Bounds on ground-state properties from bounds on energies

Example 1: carbon disulfide, in 6-31G

Carbon disulfide (CS₂, SMILES S=C=S, with its heavy atoms numbered from the left). Its nuclei are fixed at these points, in Å:
S1 0 0 1.55
C 0 0 0
S3 0 0 −1.55
We keep 16 electrons in 24 localized RHF/6-31G orbitals, and freeze 22 core electrons. Filled in Hartree–Fock: 1 = s(S1), 2 = σ(S1–C), 3 = πx(S1–C), 4 = πy(S1–C), 5 = σ(C–S3), 6 = πx(C–S3), 7 = πy(C–S3), 8 = s(S3). Empty: 9 = σ*(S1–C), 10 = πx*(S1–C–S3), 11 = πy*(S1–C–S3), 12 = σ*(C–S3). Outer (empty, and beyond the valence shells): 13–16 = s, px, py, pz on S1; 17–20 = s, px, py, pz on C; 21–24 = s, px, py, pz on S3.

H is the Hamiltonian in these orbitals, defined by its integrals rounded to doubles, and E₀ is its lowest singlet energy, in this finite basis and not the continuum. Energies are in millihartree, measured from the Hartree–Fock energy, rounded to −832.78737 hartree. Hartree–Fock means the solution that our iterations reach, which need not be the lowest. Bounds are proved, rounding errors included, and other numbers are only computed. The bounds are rounded outwards, and the windows between them come from the printed numbers. A solve can stop short of its optimum, usually by under 0.1 millihartree, so two solves of the same program can differ slightly.

A lower bound L comes from a semidefinite program that writes H − L as a sum of squares, plus terms that vanish at this electron number and spin. The P, Q and G conditions supply the squares O†O in which O is a sum of terms a_p a_q (P), of terms a†_p a†_q (Q), or of terms a†_p a_q and a constant (G). The T2′ condition supplies (C + u)†(C + u) + (C + v)(C + v)†, whose three-body parts cancel. Here C is a sum of cubic terms a†_p a_q a_r, and u and v are sums of single annihilators. We use the doublet part of T2′, in which C has spin ½ and is a sum of terms E_pq a_r, where E_pq = a†_p↑ a_q↑ + a†_p↓ a_q↓. The dual program minimizes the energy over one- and two-electron density matrices that give the vanishing terms a zero mean and no allowed square a negative one. No real state need have these relaxed density matrices.

An upper bound comes from a trial state, for which we try two or more choices of orbitals and starting point, suggested by a rough solve with T2′, and keep the most promising. Apart from the bound, we compute the state's second-order perturbation correction, from a random sample of its terms if there are too many to sum. After the rough solve, each solve starts near the trial state's density matrices or from an earlier solution, so a relaxed value that hardly affects the lower bound can stay too close to the trial state's.

A selected-CI trial state of about 1 million determinants in natural orbitals gives E₀ ≤ −231.48, and second-order perturbation theory would lower its energy by 1.2. P, Q and G give E₀ ≥ −307.76, so the window between the bounds is 76.28 wide. Adding T2′ gives E₀ ≥ −235.40, a window of 3.92.

To bound the mean of an observable A, let E(λ) be the lowest singlet energy of H + λ(A − m), where m is the trial state's mean, rounded. Every lowest singlet of H has E(λ) ≤ E₀ + λ(⟨A⟩ − m), and E₀ ≤ U = −231.48. So a lower bound L on E(λ) gives ⟨A⟩ ≥ m − (U − L)/λ if λ > 0, and ⟨A⟩ ≤ m + (U − L)/|λ| if λ < 0.

If the window is W at λ = 0 and L falls by χλ²/2, the best |λ| is √(2W/χ), which bounds ⟨A⟩ to within √(2Wχ). We estimate χ as 2σ²/Δ, where σ² is the squared norm of (A − m)ψ and Δ is its mean excitation energy, both within the determinants of the trial state ψ. Each solve also gives the relaxed mean of A, and so that of H itself, which is L − λ(relaxed mean of A − m). At the best λ this equals U. So we raise |λ| if it lies below U, and lower |λ| if it lies above. For each sign we stop when it is near U, when the relaxed mean of A is nearly at the end of its range, or after four tries.

Observable 1 is the net charge of C, from intrinsic atomic orbitals (built on a minimal ANO-RCC basis), with any outer orbital counted on its own atom. Its mean is −0.113 in Hartree–Fock and m = −0.231 in the trial state. The relaxed density matrices give −0.254 with P, Q and G, and −0.233 with T2′. Here σ² = 1.2 and Δ = 1000, so χ ≈ 0.0024.

With P, Q and G, W ≈ 76, so we start at |λ| = 250 and expect ±0.60.
λ | relaxed mean of A | E(λ) ≥ | ⟨A⟩ | relaxed mean of H − U
250 | −1.079 | −413.04 | ≥ m − 181.56/250 ≥ −0.958 | 30
210 | −0.935 | −382.02 | ≥ m − 150.54/210 ≥ −0.948 | −3
−250 | 0.445 | −391.25 | ≤ m + 159.77/250 ≤ 0.409 | 9
So −0.948 ≤ ⟨A⟩ ≤ 0.409.

With T2′, W ≈ 3.9, so we start at |λ| = 57 and expect ±0.14.
λ | relaxed mean of A | E(λ) ≥ | ⟨A⟩ | relaxed mean of H − U
57 | −0.410 | −240.54 | ≥ m − 9.06/57 ≥ −0.390 | 1.1
49 | −0.385 | −239.20 | ≥ m − 7.72/49 ≥ −0.389 | −0.2
−57 | −0.063 | −240.14 | ≤ m + 8.66/57 ≤ −0.079 | 0.9
So −0.389 ≤ ⟨A⟩ ≤ −0.079.

Observable 2 is the bond order, half the occupation of σ(C–S3) minus half that of σ*(C–S3). Its mean is 1.000 in Hartree–Fock and m = 0.969 in the trial state. The relaxed density matrices give 0.959 with P, Q and G, and 0.967 with T2′. Here σ² = 0.027 and Δ = 2000, so χ ≈ 2.7×10⁻⁵.

With P, Q and G, W ≈ 76, so we start at |λ| = 2400 and expect ±0.064.
λ | relaxed mean of A | E(λ) ≥ | ⟨A⟩ | relaxed mean of H − U
2400 | −0.914 | −3125.04 | ≥ m − 2893.56/2400 ≥ −0.237 | 1626
430 | 0.908 | −320.17 | ≥ m − 88.69/430 ≥ 0.762 | −62
790 | 0.187 | −402.88 | ≥ m − 171.40/790 ≥ 0.752 | 446
570 | 0.850 | −332.10 | ≥ m − 100.62/570 ≥ 0.792 | −33
−2400 | 0.992 | −340.30 | ≤ m + 108.82/2400 ≤ 1.015 | −54
−4700 | 0.996 | −398.59 | ≤ m + 167.11/4700 ≤ 1.005 | −40
−7000 | 0.998 | −462.97 | ≤ m + 231.49/7000 ≤ 1.003 | −28
−9300 | 0.9985 | −529.91 | ≤ m + 298.43/9300 ≤ 1.002 | −24
So 0.792 ≤ ⟨A⟩ ≤ 1.002. The upper end is no news, as A ≤ 1 in any state.

With T2′, W ≈ 3.9, so we start at |λ| = 540 and expect ±0.015.
λ | relaxed mean of A | E(λ) ≥ | ⟨A⟩ | relaxed mean of H − U
540 | 0.8984 | −248.65 | ≥ m − 17.17/540 ≥ 0.937 | 21.0
190 | 0.956 | −236.70 | ≥ m − 5.22/190 ≥ 0.941 | −2.8
290 | 0.947 | −238.40 | ≥ m − 6.92/290 ≥ 0.945 | −0.5
−540 | 0.9820 | −239.08 | ≤ m + 7.60/540 ≤ 0.984 | −0.6
So 0.945 ≤ ⟨A⟩ ≤ 0.984.

Observable 3 is the number of electrons in the orbitals that Hartree–Fock leaves empty. Its mean is 0.000 in Hartree–Fock and m = 0.332 in the trial state. The relaxed density matrices give 0.464 with P, Q and G, and 0.354 with T2′. Here σ² = 0.64 and Δ = 1400, so χ ≈ 9.1×10⁻⁴.

With P, Q and G, W ≈ 76, so we start at |λ| = 410 and expect ±0.37.
λ | relaxed mean of A | E(λ) ≥ | ⟨A⟩ | relaxed mean of H − U
410 | 0.161 | −334.69 | ≥ m − 103.21/410 ≥ 0.080 | −33
560 | 0.126 | −363.12 | ≥ m − 131.64/560 ≥ 0.096 | −16
640 | 0.112 | −380.22 | ≥ m − 148.74/640 ≥ 0.099 | −8
−410 | 5.197 | −1165.77 | ≤ m + 934.29/410 ≤ 2.611 | 1060
−93 | 0.758 | −331.54 | ≤ m + 100.06/93 ≤ 1.408 | −60
−160 | 1.541 | −379.52 | ≤ m + 148.04/160 ≤ 1.258 | 45
−140 | 1.159 | −359.54 | ≤ m + 128.06/140 ≤ 1.247 | −12
So 0.099 ≤ ⟨A⟩ ≤ 1.247.

With T2′, W ≈ 3.9, so we start at |λ| = 93 and expect ±0.084.
λ | relaxed mean of A | E(λ) ≥ | ⟨A⟩ | relaxed mean of H − U
93 | 0.254 | −238.49 | ≥ m − 7.01/93 ≥ 0.256 | 0.2
−93 | 0.589 | −246.45 | ≤ m + 14.97/93 ≤ 0.493 | 8.9
−48 | 0.444 | −238.46 | ≤ m + 6.98/48 ≤ 0.478 | −1.6
−59 | 0.472 | −239.85 | ≤ m + 8.37/59 ≤ 0.474 | −0.1
So 0.256 ≤ ⟨A⟩ ≤ 0.474.

Observable 4 is the ionic weight, the sum of n↑n↓ over the orbitals (σ(C–S3) ± σ*(C–S3))/√2, which lie mostly at the bond's two ends. Its mean is 0.500 in Hartree–Fock and m = 0.458 in the trial state. The relaxed density matrices give 0.447 with P, Q and G, and 0.457 with T2′. Here σ² = 0.20 and Δ = 2200, so χ ≈ 1.8×10⁻⁴.

With P, Q and G, W ≈ 76, so we start at |λ| = 920 and expect ±0.17.
λ | relaxed mean of A | E(λ) ≥ | ⟨A⟩ | relaxed mean of H − U
920 | 0.219 | −434.63 | ≥ m − 203.15/920 ≥ 0.237 | 17
−920 | 1.839 | −778.53 | ≤ m + 547.05/920 ≤ 1.053 | 723
−250 | 0.571 | −322.58 | ≤ m + 91.10/250 ≤ 0.823 | −63
−430 | 0.643 | −348.84 | ≤ m + 117.36/430 ≤ 0.731 | −38
−510 | 0.723 | −366.38 | ≤ m + 134.90/510 ≤ 0.723 | 0
So 0.237 ≤ ⟨A⟩ ≤ 0.723.

With T2′, W ≈ 3.9, so we start at |λ| = 210 and expect ±0.037.
λ | relaxed mean of A | E(λ) ≥ | ⟨A⟩ | relaxed mean of H − U
210 | 0.401 | −241.63 | ≥ m − 10.15/210 ≥ 0.409 | 1.8
170 | 0.411 | −239.55 | ≥ m − 8.07/170 ≥ 0.410 | −0.1
−210 | 0.518 | −241.50 | ≤ m + 10.02/210 ≤ 0.506 | 2.6
−160 | 0.503 | −238.88 | ≤ m + 7.40/160 ≤ 0.505 | −0.2
So 0.410 ≤ ⟨A⟩ ≤ 0.505.

Observable 5 is the number of electrons in the outer orbitals. Its mean is 0.000 in Hartree–Fock and m = 0.068 in the trial state. The relaxed density matrices give 0.134 with P, Q and G, and 0.074 with T2′. Here σ² = 0.11 and Δ = 1800, so χ ≈ 1.2×10⁻⁴.

With P, Q and G, W ≈ 76, so we start at |λ| = 1100 and expect ±0.14.
λ | relaxed mean of A | E(λ) ≥ | ⟨A⟩ | relaxed mean of H − U
1100 | 0.029 | −314.99 | ≥ m − 83.51/1100 ≥ −0.008 | −41
1700 | 0.018 | −342.09 | ≥ m − 110.61/1700 ≥ 0.002 | −26
2100 | 0.014 | −362.94 | ≥ m − 131.46/2100 ≥ 0.005 | −18
2400 | 0.012 | −379.49 | ≥ m − 148.01/2400 ≥ 0.006 | −14
−1100 | 10.784 | −4915.74 | ≤ m + 4684.26/1100 ≤ 4.327 | 7103
−110 | 0.175 | −317.15 | ≤ m + 85.67/110 ≤ 0.847 | −74
−300 | 0.346 | −349.98 | ≤ m + 118.50/300 ≤ 0.463 | −35
−390 | 1.142 | −396.35 | ≤ m + 164.87/390 ≤ 0.491 | 254
So 0.006 ≤ ⟨A⟩ ≤ 0.463.

With T2′, W ≈ 3.9, so we start at |λ| = 250 and expect ±0.031.
λ | relaxed mean of A | E(λ) ≥ | ⟨A⟩ | relaxed mean of H − U
250 | 0.048 | −237.66 | ≥ m − 6.18/250 ≥ 0.043 | −1.2
300 | 0.044 | −238.77 | ≥ m − 7.29/300 ≥ 0.043 | −0.1
−250 | 0.141 | −243.57 | ≤ m + 12.09/250 ≤ 0.117 | 6.2
−150 | 0.104 | −238.30 | ≤ m + 6.82/150 ≤ 0.114 | −1.4
−180 | 0.113 | −239.52 | ≤ m + 8.04/180 ≤ 0.113 | 0.1
So 0.043 ≤ ⟨A⟩ ≤ 0.113.

Example 2: thioketene with its C1–H5 bond stretched to 1.55 Å, in the valence orbitals of 6-31G

The definitions and methods carry over from above, with every symbol now referring to this example.

Thioketene (C₂H₂S, SMILES C=C=S, with its heavy atoms numbered from the left), with its C1–H5 bond stretched from 1.08 to 1.55 Å. Its nuclei are fixed at these points, in Å:
C1 −0.029 1.732 0
C2 −0.017 0.439 0
S −0.003 −1.117 0
H4 −0.951 2.288 0
H5 1.284 2.556 0
We keep 16 electrons in 14 localized RHF/6-31G valence orbitals, freeze 14 core electrons and leave out everything beyond the span of the intrinsic atomic orbitals (built on a minimal ANO-RCC basis). Filled in Hartree–Fock: 1 = σ(C1–C2), 2 = πz(C1–C2), 3 = σ(C1–H4), 4 = σ(C1–H5), 5 = σ(C2–S), 6 = π(C2–S), 7 = s(S), 8 = pz(S). Empty: 9 = σ*(C1–C2), 10 = πz*(C1–C2), 11 = σ*(C1–H4), 12 = σ*(C1–H5), 13 = σ*(C2–S), 14 = π*(C2–S).

Energies are in millihartree, measured from the Hartree–Fock energy, rounded to −474.21330 hartree.

A selected-CI trial state of about 500,000 determinants in localized orbitals gives E₀ ≤ −192.62, and second-order perturbation theory would lower its energy by 0.01. P, Q and G give E₀ ≥ −247.15, so the window between the bounds is 54.53 wide. Adding T2′ gives E₀ ≥ −194.88, a window of 2.26.

Every lowest singlet of H has E(λ) ≤ E₀ + λ(⟨A⟩ − m), and E₀ ≤ U = −192.62.

Observable 1 is the number of electrons in the orbitals that Hartree–Fock leaves empty. Its mean is 0.000 in Hartree–Fock and m = 0.323 in the trial state. The relaxed density matrices give 0.445 with P, Q and G, and 0.336 with T2′. Here σ² = 0.62 and Δ = 1200, so χ ≈ 0.0010.

With P, Q and G, W ≈ 55, so we start at |λ| = 330 and expect ±0.33.
λ | relaxed mean of A | E(λ) ≥ | ⟨A⟩ | relaxed mean of H − U
330 | 0.157 | −268.94 | ≥ m − 76.32/330 ≥ 0.091 | −22
440 | 0.125 | −289.10 | ≥ m − 96.48/440 ≥ 0.103 | −9
−330 | 3.231 | −714.79 | ≤ m + 522.17/330 ≤ 1.906 | 437
−99 | 1.257 | −284.80 | ≤ m + 92.18/99 ≤ 1.255 | 0
So 0.103 ≤ ⟨A⟩ ≤ 1.255.

With T2′, W ≈ 2.3, so we start at |λ| = 68 and expect ±0.068.
λ | relaxed mean of A | E(λ) ≥ | ⟨A⟩ | relaxed mean of H − U
68 | 0.254 | −196.99 | ≥ m − 4.37/68 ≥ 0.258 | 0.3
−68 | 0.492 | −200.33 | ≤ m + 7.71/68 ≤ 0.437 | 3.8
−40 | 0.412 | −196.83 | ≤ m + 4.21/40 ≤ 0.429 | −0.6
−46 | 0.425 | −197.40 | ≤ m + 4.78/46 ≤ 0.427 | −0.1
So 0.258 ≤ ⟨A⟩ ≤ 0.427.

Observable 2 is the kinetic energy of the electrons that aren't frozen, in hartree. Its mean is 24.684 in Hartree–Fock and m = 24.902 in the trial state. The relaxed density matrices give 25.001 with P, Q and G, and 24.912 with T2′. Here σ² = 3.3 and Δ = 1100, so χ ≈ 0.0060.

With P, Q and G, W ≈ 55, so we start at |λ| = 140 and expect ±0.81.
λ | relaxed mean of A | E(λ) ≥ | ⟨A⟩ | relaxed mean of H − U
140 | 24.132 | −298.95 | ≥ m − 106.33/140 ≥ 24.142 | 1
−140 | 26.470 | −353.84 | ≤ m + 161.22/140 ≤ 26.054 | 58
−94 | 25.887 | −295.56 | ≤ m + 102.94/94 ≤ 25.998 | −10
So 24.142 ≤ ⟨A⟩ ≤ 25.998.

With T2′, W ≈ 2.3, so we start at |λ| = 28 and expect ±0.17.
λ | relaxed mean of A | E(λ) ≥ | ⟨A⟩ | relaxed mean of H − U
28 | 24.710 | −197.46 | ≥ m − 4.84/28 ≥ 24.729 | 0.5
−28 | 25.136 | −198.24 | ≤ m + 5.62/28 ≤ 25.103 | 0.9
−23 | 25.094 | −197.18 | ≤ m + 4.56/23 ≤ 25.101 | −0.1
So 24.729 ≤ ⟨A⟩ ≤ 25.101.

Observable 3 is the bond order, half the occupation of σ(C1–H4) minus half that of σ*(C1–H4). Its mean is 1.000 in Hartree–Fock and m = 0.976 in the trial state. The relaxed density matrices give 0.965 with P, Q and G, and 0.975 with T2′. Here σ² = 0.037 and Δ = 1700, so χ ≈ 4.4×10⁻⁵.

With P, Q and G, W ≈ 55, so we start at |λ| = 1600 and expect ±0.070.
λ | relaxed mean of A | E(λ) ≥ | ⟨A⟩ | relaxed mean of H − U
1600 | −0.899 | −1704.38 | ≥ m − 1511.76/1600 ≥ 0.031 | 1488
260 | 0.940 | −252.84 | ≥ m − 60.22/260 ≥ 0.744 | −51
580 | 0.793 | −279.89 | ≥ m − 87.27/580 ≥ 0.825 | 19
490 | 0.870 | −267.36 | ≥ m − 74.74/490 ≥ 0.823 | −23
−1600 | 0.993 | −260.67 | ≤ m + 68.05/1600 ≤ 1.019 | −41
−3500 | 0.997 | −297.57 | ≤ m + 104.95/3500 ≤ 1.006 | −31
−5600 | 0.9985 | −343.61 | ≤ m + 150.99/5600 ≤ 1.003 | −25
So 0.825 ≤ ⟨A⟩ ≤ 1.003. The upper end is no news, as A ≤ 1 in any state.

With T2′, W ≈ 2.3, so we start at |λ| = 320 and expect ±0.014.
λ | relaxed mean of A | E(λ) ≥ | ⟨A⟩ | relaxed mean of H − U
320 | 0.9450 | −198.86 | ≥ m − 6.24/320 ≥ 0.956 | 3.7
190 | 0.962 | −196.08 | ≥ m − 3.46/190 ≥ 0.957 | −0.8
230 | 0.958 | −196.71 | ≥ m − 4.09/230 ≥ 0.958 | 0.0
−320 | 0.9855 | −196.55 | ≤ m + 3.93/320 ≤ 0.989 | −0.9
−430 | 0.9875 | −197.71 | ≤ m + 5.09/430 ≤ 0.988 | −0.1
So 0.958 ≤ ⟨A⟩ ≤ 0.988.

Observable 4 is the product S·S′ of the spins in the orbitals (σ(C1–H5) ± σ*(C1–H5))/√2, which lie mostly at the bond's two ends. Its mean is −0.375 in Hartree–Fock and m = −0.487 in the trial state. The relaxed density matrices give −0.495 with P, Q and G, and −0.486 with T2′. Here σ² = 0.13 and Δ = 990, so χ ≈ 2.6×10⁻⁴.

With P, Q and G, W ≈ 55, so we start at |λ| = 650 and expect ±0.17.
λ | relaxed mean of A | E(λ) ≥ | ⟨A⟩ | relaxed mean of H − U
650 | −0.625 | −300.83 | ≥ m − 108.21/650 ≥ −0.654 | −19
820 | −0.645 | −326.01 | ≥ m − 133.39/820 ≥ −0.650 | −4
−650 | 0.139 | −431.98 | ≤ m + 239.36/650 ≤ −0.118 | 168
−300 | −0.292 | −267.90 | ≤ m + 75.28/300 ≤ −0.236 | −17
−350 | −0.209 | −279.65 | ≤ m + 87.03/350 ≤ −0.238 | 10
So −0.650 ≤ ⟨A⟩ ≤ −0.238.

With T2′, W ≈ 2.3, so we start at |λ| = 130 and expect ±0.035.
λ | relaxed mean of A | E(λ) ≥ | ⟨A⟩ | relaxed mean of H − U
130 | −0.521 | −197.09 | ≥ m − 4.47/130 ≥ −0.522 | 0.0
−130 | −0.446 | −197.55 | ≤ m + 4.93/130 ≤ −0.449 | 0.4
So −0.522 ≤ ⟨A⟩ ≤ −0.449.

Observable 5 is the probability n↑n↓ that πz*(C1–C2) holds two electrons. Its mean is 0.000 in Hartree–Fock and m = 0.027 in the trial state. The relaxed density matrices give 0.036 with P, Q and G, and 0.028 with T2′. Here σ² = 0.026 and Δ = 830, so χ ≈ 6.3×10⁻⁵.

With P, Q and G, W ≈ 55, so we start at |λ| = 1300 and expect ±0.083.
λ | relaxed mean of A | E(λ) ≥ | ⟨A⟩ | relaxed mean of H − U
1300 | 0.003 | −269.00 | ≥ m − 76.38/1300 ≥ −0.032 | −45
3400 | 0.001 | −322.87 | ≥ m − 130.25/3400 ≥ −0.012 | −42
−1300 | 0.967 | −919.35 | ≤ m + 726.73/1300 ≤ 0.587 | 495
−370 | 0.135 | −264.04 | ≤ m + 71.42/370 ≤ 0.221 | −31
−520 | 0.310 | −290.57 | ≤ m + 97.95/520 ≤ 0.216 | 49
−450 | 0.200 | −275.01 | ≤ m + 82.39/450 ≤ 0.211 | −5
So −0.012 ≤ ⟨A⟩ ≤ 0.211. The lower end is no news, as A ≥ 0 in any state.

With T2′, W ≈ 2.3, so we start at |λ| = 270 and expect ±0.017.
λ | relaxed mean of A | E(λ) ≥ | ⟨A⟩ | relaxed mean of H − U
270 | 0.0140 | −196.86 | ≥ m − 4.24/270 ≥ 0.011 | −0.7
340 | 0.0123 | −197.84 | ≥ m − 5.22/340 ≥ 0.011 | −0.2
−270 | 0.0701 | −199.54 | ≤ m + 6.92/270 ≤ 0.053 | 4.7
−150 | 0.044 | −196.09 | ≤ m + 3.47/150 ≤ 0.051 | −0.9
−180 | 0.049 | −196.68 | ≤ m + 4.06/180 ≤ 0.050 | −0.1
So 0.011 ≤ ⟨A⟩ ≤ 0.050.

Observable 6 is the occupation of π*(C2–S). Its mean is 0.000 in Hartree–Fock and m = 0.085 in the trial state. The relaxed density matrices give 0.135 with P, Q and G, and 0.089 with T2′. Here σ² = 0.12 and Δ = 900, so χ ≈ 2.7×10⁻⁴.

With P, Q and G, W ≈ 55, so we start at |λ| = 640 and expect ±0.17.
λ | relaxed mean of A | E(λ) ≥ | ⟨A⟩ | relaxed mean of H − U
640 | 0.027 | −267.12 | ≥ m − 74.50/640 ≥ −0.032 | −37
1200 | 0.015 | −303.46 | ≥ m − 110.84/1200 ≥ −0.008 | −27
1800 | 0.010 | −347.06 | ≥ m − 154.44/1800 ≥ −0.001 | −19
2300 | 0.007 | −385.25 | ≥ m − 192.63/2300 ≥ 0.001 | −13
−640 | 1.921 | −1057.79 | ≤ m + 865.17/640 ≤ 1.437 | 310
−230 | 1.184 | −367.90 | ≤ m + 175.28/230 ≤ 0.848 | 77
−140 | 0.863 | −283.63 | ≤ m + 91.01/140 ≤ 0.736 | 18
−120 | 0.687 | −269.62 | ≤ m + 77.00/120 ≤ 0.727 | −5
So 0.001 ≤ ⟨A⟩ ≤ 0.727.

With T2′, W ≈ 2.3, so we start at |λ| = 130 and expect ±0.035.
λ | relaxed mean of A | E(λ) ≥ | ⟨A⟩ | relaxed mean of H − U
130 | 0.055 | −196.89 | ≥ m − 4.27/130 ≥ 0.052 | −0.4
−130 | 0.921 | −211.50 | ≤ m + 18.88/130 ≤ 0.231 | 89.8
−17 | 0.096 | −195.01 | ≤ m + 2.39/17 ≤ 0.226 | −2.2
−46 | 0.112 | −195.54 | ≤ m + 2.92/46 ≤ 0.149 | −1.7
−61 | 0.122 | −196.02 | ≤ m + 3.40/61 ≤ 0.141 | −1.1
So 0.052 ≤ ⟨A⟩ ≤ 0.141.

Example 3: the methaniminium ion with its C–N bond stretched to 2.15 Å, in 6-31G

The definitions and methods carry over from above, with every symbol now referring to this example.

The methaniminium ion (CH₄N⁺, SMILES C=[NH2+]), with its C–N bond stretched from 1.26 to 2.15 Å. Its nuclei are fixed at these points, in Å:
C 0 0 1.136
N 0 0 −1.014
H3 0 −0.931 1.699
H4 0 0.931 1.699
H5 0 −0.867 −1.559
H6 0 0.867 −1.559
We keep 12 electrons in 24 localized RHF/6-31G orbitals, and freeze 4 core electrons. Filled in Hartree–Fock: 1 = σ(C–N), 2 = σ(C–H3), 3 = σ(C–H4), 4 = px(N), 5 = σ(N–H5), 6 = σ(N–H6). Empty: 7 = px(C), 8 = σ*(C–N), 9 = σ*(C–H3), 10 = σ*(C–H4), 11 = σ*(N–H5), 12 = σ*(N–H6). Outer (empty, and beyond the valence shells): 13–16 = s, px, py, pz on C; 17–20 = s, px, py, pz on N; 21 = s on H3; 22 = s on H4; 23 = s on H5; 24 = s on H6.

Energies are in millihartree, measured from the Hartree–Fock energy, rounded to −94.06751 hartree.

A selected-CI trial state of about 1 million determinants in natural orbitals gives E₀ ≤ −295.79, and second-order perturbation theory would lower its energy by 0.62. P, Q and G give E₀ ≥ −366.11, so the window between the bounds is 70.32 wide. Adding T2′ gives E₀ ≥ −301.37, a window of 5.58.

Every lowest singlet of H has E(λ) ≤ E₀ + λ(⟨A⟩ − m), and E₀ ≤ U = −295.79.

Observable 1 is the probability n↑n↓ that σ(C–N) holds two electrons. Its mean is 1.000 in Hartree–Fock and m = 0.733 in the trial state. The relaxed density matrices give 0.739 with P, Q and G, and 0.731 with T2′. Here σ² = 0.20 and Δ = 860, so χ ≈ 4.7×10⁻⁴.

With P, Q and G, W ≈ 70, so we start at |λ| = 550 and expect ±0.26.
λ | relaxed mean of A | E(λ) ≥ | ⟨A⟩ | relaxed mean of H − U
550 | 0.027 | −608.28 | ≥ m − 312.49/550 ≥ 0.164 | 76
370 | 0.084 | −484.89 | ≥ m − 189.10/370 ≥ 0.221 | 51
270 | 0.216 | −425.35 | ≥ m − 129.56/270 ≥ 0.253 | 10
−550 | 0.942 | −445.72 | ≤ m + 149.93/550 ≤ 1.006 | −35
−800 | 0.960 | −500.47 | ≤ m + 204.68/800 ≤ 0.989 | −23
−990 | 0.968 | −544.40 | ≤ m + 248.61/990 ≤ 0.985 | −16
−1100 | 0.971 | −570.39 | ≤ m + 274.60/1100 ≤ 0.983 | −13
So 0.253 ≤ ⟨A⟩ ≤ 0.983.

With T2′, W ≈ 5.6, so we start at |λ| = 150 and expect ±0.073.
λ | relaxed mean of A | E(λ) ≥ | ⟨A⟩ | relaxed mean of H − U
150 | 0.569 | −312.95 | ≥ m − 17.16/150 ≥ 0.618 | 7.4
95 | 0.637 | −305.84 | ≥ m − 10.05/95 ≥ 0.627 | −0.9
−150 | 0.832 | −309.30 | ≤ m + 13.51/150 ≤ 0.824 | 1.3
So 0.627 ≤ ⟨A⟩ ≤ 0.824.

Observable 2 is the net charge of H6, from intrinsic atomic orbitals (built on a minimal ANO-RCC basis), with any outer orbital counted on its own atom. Its mean is 0.322 in Hartree–Fock and m = 0.311 in the trial state. The relaxed density matrices give 0.301 with P, Q and G, and 0.310 with T2′. Here σ² = 0.27 and Δ = 1100, so χ ≈ 4.9×10⁻⁴.

With P, Q and G, W ≈ 70, so we start at |λ| = 530 and expect ±0.26.
λ | relaxed mean of A | E(λ) ≥ | ⟨A⟩ | relaxed mean of H − U
530 | −0.246 | −509.96 | ≥ m − 214.17/530 ≥ −0.094 | 81
350 | −0.044 | −428.03 | ≥ m − 132.24/350 ≥ −0.067 | −8
−530 | 0.655 | −464.34 | ≤ m + 168.55/530 ≤ 0.630 | 14
So −0.067 ≤ ⟨A⟩ ≤ 0.630.

With T2′, W ≈ 5.6, so we start at |λ| = 150 and expect ±0.074.
λ | relaxed mean of A | E(λ) ≥ | ⟨A⟩ | relaxed mean of H − U
150 | 0.173 | −311.55 | ≥ m − 15.76/150 ≥ 0.205 | 4.9
110 | 0.211 | −306.81 | ≥ m − 11.02/110 ≥ 0.210 | 0.0
−150 | 0.432 | −310.60 | ≤ m + 14.81/150 ≤ 0.410 | 3.3
−120 | 0.409 | −307.31 | ≤ m + 11.52/120 ≤ 0.407 | 0.2
So 0.210 ≤ ⟨A⟩ ≤ 0.407.

Observable 3 is the ionic weight, the sum of n↑n↓ over the orbitals (σ(N–H5) ± σ*(N–H5))/√2, which lie mostly at the bond's two ends. Its mean is 0.500 in Hartree–Fock and m = 0.429 in the trial state. The relaxed density matrices give 0.412 with P, Q and G, and 0.427 with T2′. Here σ² = 0.22 and Δ = 2200, so χ ≈ 2.0×10⁻⁴.

With P, Q and G, W ≈ 70, so we start at |λ| = 840 and expect ±0.17.
λ | relaxed mean of A | E(λ) ≥ | ⟨A⟩ | relaxed mean of H − U
840 | 0.204 | −471.18 | ≥ m − 175.39/840 ≥ 0.220 | 14
−840 | 1.245 | −533.12 | ≤ m + 237.33/840 ≤ 0.712 | 448
−280 | 0.542 | −378.75 | ≤ m + 82.96/280 ≤ 0.726 | −51
−430 | 0.597 | −400.01 | ≤ m + 104.22/430 ≤ 0.672 | −32
−500 | 0.621 | −412.59 | ≤ m + 116.80/500 ≤ 0.663 | −21
So 0.220 ≤ ⟨A⟩ ≤ 0.663.

With T2′, W ≈ 5.6, so we start at |λ| = 240 and expect ±0.047.
λ | relaxed mean of A | E(λ) ≥ | ⟨A⟩ | relaxed mean of H − U
240 | 0.364 | −309.46 | ≥ m − 13.67/240 ≥ 0.372 | 1.9
200 | 0.374 | −307.06 | ≥ m − 11.27/200 ≥ 0.372 | −0.3
−240 | 0.497 | −309.18 | ≤ m + 13.39/240 ≤ 0.485 | 2.9
−190 | 0.482 | −306.16 | ≤ m + 10.37/190 ≤ 0.484 | −0.3
So 0.372 ≤ ⟨A⟩ ≤ 0.484.

Observable 4 is the product S·S′ of the spins in the orbitals (σ(C–H4) ± σ*(C–H4))/√2, which lie mostly at the bond's two ends. Its mean is −0.375 in Hartree–Fock and m = −0.424 in the trial state. The relaxed density matrices give −0.438 with P, Q and G, and −0.424 with T2′. Here σ² = 0.13 and Δ = 1900, so χ ≈ 1.4×10⁻⁴.

With P, Q and G, W ≈ 70, so we start at |λ| = 1000 and expect ±0.14.
λ | relaxed mean of A | E(λ) ≥ | ⟨A⟩ | relaxed mean of H − U
1000 | −0.572 | −454.76 | ≥ m − 158.97/1000 ≥ −0.583 | −11
−1000 | 0.002 | −510.36 | ≤ m + 214.57/1000 ≤ −0.209 | 211
−460 | −0.312 | −388.41 | ≤ m + 92.62/460 ≤ −0.222 | −41
−620 | −0.268 | −409.76 | ≤ m + 113.97/620 ≤ −0.240 | −17
−680 | −0.248 | −419.73 | ≤ m + 123.94/680 ≤ −0.241 | −4
So −0.583 ≤ ⟨A⟩ ≤ −0.241.

With T2′, W ≈ 5.6, so we start at |λ| = 280 and expect ±0.040.
λ | relaxed mean of A | E(λ) ≥ | ⟨A⟩ | relaxed mean of H − U
280 | −0.470 | −307.78 | ≥ m − 11.99/280 ≥ −0.467 | 0.9
−280 | −0.372 | −308.54 | ≤ m + 12.75/280 ≤ −0.378 | 1.8
−240 | −0.380 | −306.61 | ≤ m + 10.82/240 ≤ −0.378 | −0.3
So −0.467 ≤ ⟨A⟩ ≤ −0.378.

Observable 5 is the number of electrons in the orbitals that Hartree–Fock leaves empty. Its mean is 0.000 in Hartree–Fock and m = 1.109 in the trial state. The relaxed density matrices give 1.156 with P, Q and G, and 1.105 with T2′. Here σ² = 0.85 and Δ = 1000, so χ ≈ 0.0017.

With P, Q and G, W ≈ 70, so we start at |λ| = 290 and expect ±0.49.
λ | relaxed mean of A | E(λ) ≥ | ⟨A⟩ | relaxed mean of H − U
290 | 0.220 | −540.71 | ≥ m − 244.92/290 ≥ 0.264 | 13
−290 | 3.475 | −655.20 | ≤ m + 359.41/290 ≤ 2.349 | 327
−110 | 1.677 | −401.91 | ≤ m + 106.12/110 ≤ 2.074 | −44
−160 | 2.029 | −437.85 | ≤ m + 142.06/160 ≤ 1.997 | 5
So 0.264 ≤ ⟨A⟩ ≤ 1.997.

With T2′, W ≈ 5.6, so we start at |λ| = 81 and expect ±0.14.
λ | relaxed mean of A | E(λ) ≥ | ⟨A⟩ | relaxed mean of H − U
81 | 0.524 | −326.35 | ≥ m − 30.56/81 ≥ 0.731 | 16.8
38 | 0.813 | −307.01 | ≥ m − 11.22/38 ≥ 0.813 | 0.0
−81 | 1.494 | −318.95 | ≤ m + 23.16/81 ≤ 1.395 | 8.0
−50 | 1.381 | −308.70 | ≤ m + 12.91/50 ≤ 1.368 | 0.7
So 0.813 ≤ ⟨A⟩ ≤ 1.368.

Observable 6 is the kinetic energy of the electrons that aren't frozen, in hartree. Its mean is 17.113 in Hartree–Fock and m = 17.556 in the trial state. The relaxed density matrices give 17.684 with P, Q and G, and 17.585 with T2′. Here σ² = 19 and Δ = 1600, so χ ≈ 0.024.

With P, Q and G, W ≈ 70, so we start at |λ| = 76 and expect ±1.8.
λ | relaxed mean of A | E(λ) ≥ | ⟨A⟩ | relaxed mean of H − U
76 | 15.811 | −429.23 | ≥ m − 133.44/76 ≥ 15.800 | −1
−76 | 19.817 | −455.26 | ≤ m + 159.47/76 ≤ 19.655 | 12
So 15.800 ≤ ⟨A⟩ ≤ 19.655.

With T2′, W ≈ 5.6, so we start at |λ| = 22 and expect ±0.52.
λ | relaxed mean of A | E(λ) ≥ | ⟨A⟩ | relaxed mean of H − U
22 | 17.016 | −307.02 | ≥ m − 11.23/22 ≥ 17.045 | 0.6
−22 | 18.177 | −308.47 | ≤ m + 12.68/22 ≤ 18.133 | 1.0
So 17.045 ≤ ⟨A⟩ ≤ 18.133.